Testing the correlations of five spins 1/2

Let Cᵢⱼ = 4⟨Sᵢ·Sⱼ⟩, with ħ = 1. Does any state have these values?
  (a) C₁₂ = −2.1, C₁₃ = −0.5, C₁₄ = −1.1, C₁₅ = 0.9, C₂₃ = −0.6, C₂₄ = 0.7, C₂₅ = −1.1, C₃₄ = −0.5, C₃₅ = −0.6, C₄₅ = −0.8
  (b) C₁₂ = −2.2, C₁₃ = −0.6, C₁₄ = −0.5, C₁₅ = 0.2, C₂₃ = −0.1, C₂₄ = 0.2, C₂₅ = −0.4, C₃₄ = 0.3, C₃₅ = −0.6, C₄₅ = −2.5
  (c) C₁₂ = −1.5, C₁₃ = −0.6, C₁₄ = 0, C₁₅ = −0.6, C₂₃ = −0.9, C₂₄ = −1.3, C₂₅ = −0.4, C₃₄ = −0.1, C₃₅ = −1.7, C₄₅ = −1.2

(a) Each lies in a pair's range, [−3, 1]. The total spin S of a group fixes Σ Sᵢ·Sⱼ over its pairs at [S(S+1) − Σ s(s+1)]/2, and two groups with largest spins a ≥ b have a scalar product of at least −b(a + 1). So sums of C have floors, which the tables test on each group of sites.

For three sites, the sum over all pairs is at least 4·(3/4 − 3·(3/4))/2, at S = 1/2. The sum from each site in turn to the rest, such as C₁₂ + C₁₃, is at least 4·(−1/2)·2.
sites | all pairs ≥ −3 | each site with the rest ≥ −4
1 2 3 | −3.2 | −2.6, −2.7, −1.1
1 2 4 | −2.5 | −3.2, −1.4, −0.4
1 2 5 | −2.3 | −1.2, −3.2, −0.2
1 3 4 | −2.1 | −1.6, −1, −1.6
1 3 5 | −0.2 | 0.4, −1.1, 0.3
1 4 5 | −1 | −0.2, −1.9, 0.1
2 3 4 | −0.4 | 0.1, −1.1, 0.2
2 3 5 | −2.3 | −1.7, −1.2, −1.7
2 4 5 | −1.2 | −0.4, −0.1, −1.9
3 4 5 | −1.9 | −1.1, −1.3, −1.4

So no state has them: C₁₂ + C₁₃ + C₂₃ = −2.1 − 0.5 − 0.6 = −3.2 is 6.7% beyond its floor.

(b) Each lies in a pair's range, [−3, 1].

sites | all pairs ≥ −3 | each site with the rest ≥ −4
1 2 3 | −2.9 | −2.8, −2.3, −0.7
1 2 4 | −2.5 | −2.7, −2, −0.3
1 2 5 | −2.4 | −2, −2.6, −0.2
1 3 4 | −0.8 | −1.1, −0.3, −0.2
1 3 5 | −1 | −0.4, −1.2, −0.4
1 4 5 | −2.8 | −0.3, −3, −2.3
2 3 4 | 0.4 | 0.1, 0.2, 0.5
2 3 5 | −1.1 | −0.5, −0.7, −1
2 4 5 | −2.7 | −0.2, −2.3, −2.9
3 4 5 | −2.8 | −0.3, −2.2, −3.1

For four sites, the sum over all pairs is at least 4·(0 − 4·(3/4))/2, at S = 0. The sum from each site in turn to the rest, such as C₁₂ + C₁₃ + C₁₄, is at least 4·(−1/2)·(5/2). The three ways of splitting them into two pairs give sums such as C₁₃ + C₁₄ + C₂₃ + C₂₄, of at least 4·(−1)·2.
sites | all pairs ≥ −6 | each site with the rest ≥ −5 | two against two ≥ −8
1 2 3 4 | −2.9 | −3.3, −2.1, −0.4, 0 | −1, −2.5, −2.3
1 2 3 5 | −3.7 | −2.6, −2.7, −1.3, −0.8 | −0.9, −2.7, −3.8
1 2 4 5 | −5.2 | −2.5, −2.4, −2.8, −2.7 | −0.5, −4.3, −5.6
1 3 4 5 | −3.7 | −0.9, −0.9, −2.7, −2.9 | −0.6, −2.6, −4.2
2 3 4 5 | −3.1 | −0.3, −0.4, −2, −3.5 | −0.5, −2.7, −3

For five sites, the sum over all pairs is at least 4·(3/4 − 5·(3/4))/2, at S = 1/2. The sum from each site in turn to the rest, such as C₁₂ + C₁₃ + C₁₄ + C₁₅, is at least 4·(−1/2)·3.
sites | all pairs ≥ −6 | each site with the rest ≥ −6
1 2 3 4 5 | −6.2 | −3.1, −2.5, −1, −2.5, −3.3

So no state has them: C₁₂ + C₁₃ + C₁₄ + C₁₅ + C₂₃ + C₂₄ + C₂₅ + C₃₄ + C₃₅ + C₄₅ = −2.2 − 0.6 − 0.5 + 0.2 − 0.1 + 0.2 − 0.4 + 0.3 − 0.6 − 2.5 = −6.2 is 3.3% beyond its floor.

(c) Each lies in a pair's range, [−3, 1].

sites | all pairs ≥ −3 | each site with the rest ≥ −4
1 2 3 | −3 | −2.1, −2.4, −1.5
1 2 4 | −2.8 | −1.5, −2.8, −1.3
1 2 5 | −2.5 | −2.1, −1.9, −1
1 3 4 | −0.7 | −0.6, −0.7, −0.1
1 3 5 | −2.9 | −1.2, −2.3, −2.3
1 4 5 | −1.8 | −0.6, −1.2, −1.8
2 3 4 | −2.3 | −2.2, −1, −1.4
2 3 5 | −3 | −1.3, −2.6, −2.1
2 4 5 | −2.9 | −1.7, −2.5, −1.6
3 4 5 | −3 | −1.8, −1.3, −2.9

sites | all pairs ≥ −6 | each site with the rest ≥ −5 | two against two ≥ −8
1 2 3 4 | −4.4 | −2.1, −3.7, −1.6, −1.4 | −2.8, −2.5, −3.5
1 2 3 5 | −5.7 | −2.7, −2.8, −3.2, −2.7 | −2.5, −4.7, −4.2
1 2 4 5 | −5 | −2.1, −3.2, −2.5, −2.2 | −2.3, −4.6, −3.1
1 3 4 5 | −4.2 | −1.2, −2.4, −1.3, −3.5 | −2.4, −2.5, −3.5
2 3 4 5 | −5.6 | −2.6, −2.7, −2.6, −3.3 | −3.5, −2.6, −5.1

sites | all pairs ≥ −6 | each site with the rest ≥ −6
1 2 3 4 5 | −8.3 | −2.7, −4.1, −3.3, −2.6, −3.9

So no state has them: C₁₂ + C₁₃ + C₁₄ + C₁₅ + C₂₃ + C₂₄ + C₂₅ + C₃₄ + C₃₅ + C₄₅ = −1.5 − 0.6 − 0.6 − 0.9 − 1.3 − 0.4 − 0.1 − 1.7 − 1.2 = −8.3 is 38% beyond its floor.